Barta's bound for the Heisenberg model on a 9-site fragment of the square lattice

For 9 spins 1/2, H = Σ Sᵢ·Sⱼ over 11 bonds: 1–2, 1–5, 2–3, 2–6, 4–5, 4–7, 5–6, 5–8, 6–9, 7–8, 8–9. Bound the lowest energy E with total Sᶻ = 1/2, and the step from E to the lowest energy with Sᶻ = 3/2.

Bounds are rounded outwards (lower ones down, upper ones up) unless marked “about”. Errors and the step's range come from the printed bounds.

Rotating the sublattice {2,5,7,9} by π about z (Marshall) makes every exchange element −1/2, so E ≥ min Hψ/ψ for any ψ > 0 on the 126 configurations with 4 spins down. By Lieb–Mattis the ground state has spin (5 − 4)/2 = 1/2, so E is its energy. If a counts antiparallel bonds, ψ = 1 has Hψ/ψ = 2.75 − a. As a is at most 11 and averages 11×2×4×5/(9×8) = 55/9, −8.25 ≤ E ≤ −3.361.

Take ψ = tᵃ with t = 1.32. Exchanging an antiparallel bond's spins adds −½t^(the change in a) to the diagonal energy. The worst configuration at each a:
a | configurations | down spins of the worst | Hψ/ψ
11 | 1 | {2,5,7,9} | −2.75 − ½(2t⁻² + 4t⁻³ + 3t⁻⁴ + 2t⁻⁵) ≥ −4.938
10 | 1 | {1,4,6,8} | −2.25 − ½(t⁻¹ + 2t⁻² + 3t⁻³ + 2t⁻⁴ + 2t⁻⁵) ≥ −4.434
9 | 5 | {2,4,6,8} | −1.75 − ½(t + 1 + 2t⁻¹ + 2t⁻² + 3t⁻³) ≥ −4.894
8 | 14 | {2,5,6,7} | −1.25 − ½(t³ + 1 + 3t⁻¹ + 3t⁻²) ≥ −4.898
7 | 24 | {3,5,6,8} | −0.75 − ½(2t² + t + 2 + 2t⁻¹) ≥ −4.910
6 | 39 | {2,6,7,9} | −0.25 − ½(t⁵ + 2t + 2 + t⁻¹) ≥ −4.953
5 | 26 | {1,4,5,6} | 0.25 − ½(t⁵ + t² + 2t + 1) ≥ −4.445
4 | 12 | {3,7,8,9} | 0.75 − ½(t⁵ + t³ + 2t²) ≥ −4.147
3 | 4 | {2,3,6,9} | 1.25 − ½(t⁵ + 2t³) ≥ −3.054
So E ≥ −4.953. Raising t worsens the row a = 6, and lowering it a = 11. Numerically, those values of a hold 13% and 25% of the true state's weight.

For comparison, H is the sum of the stars of 2, 3 and 4 bonds around {2,5,7,9}, with the minima −(2 + 2)/4, −(3 + 2)/4 and −(4 + 2)/4, so E ≥ −2×1 − 1.25 − 1.5 = −4.75.

The eigenvector certifies −4.45142 ≤ E ≤ −4.45141. Barta's and Rayleigh's bounds, each optimized, with parameters counted after symmetry and errors relative to that upper end:
  tᵃ (1 parameter): −4.944 (11%) and −4.246 (4.6%)
  a factor per bond and site (19 parameters): −4.673 (5.0%) and −4.390 (1.4%)
  + pairs at distance 2 (32 parameters): −4.564 (2.5%) and −4.441 (0.23%)
  + all pairs (35 parameters): −4.553 (2.3%) and −4.4421 (0.21%)
Rayleigh's best t is about 1.441, and at its unrounded value Barta's bound is about −6.1.

With 3 spins down, such functions give [−3.786, −3.6599]. So by them alone the step lies between −3.786 + 4.4421 = 0.6561 and −3.6599 + 4.553 = 0.8931. That sector's eigenvector certifies [−3.66650, −3.66649], and the two eigenvectors narrow the difference to [0.78491, 0.78493].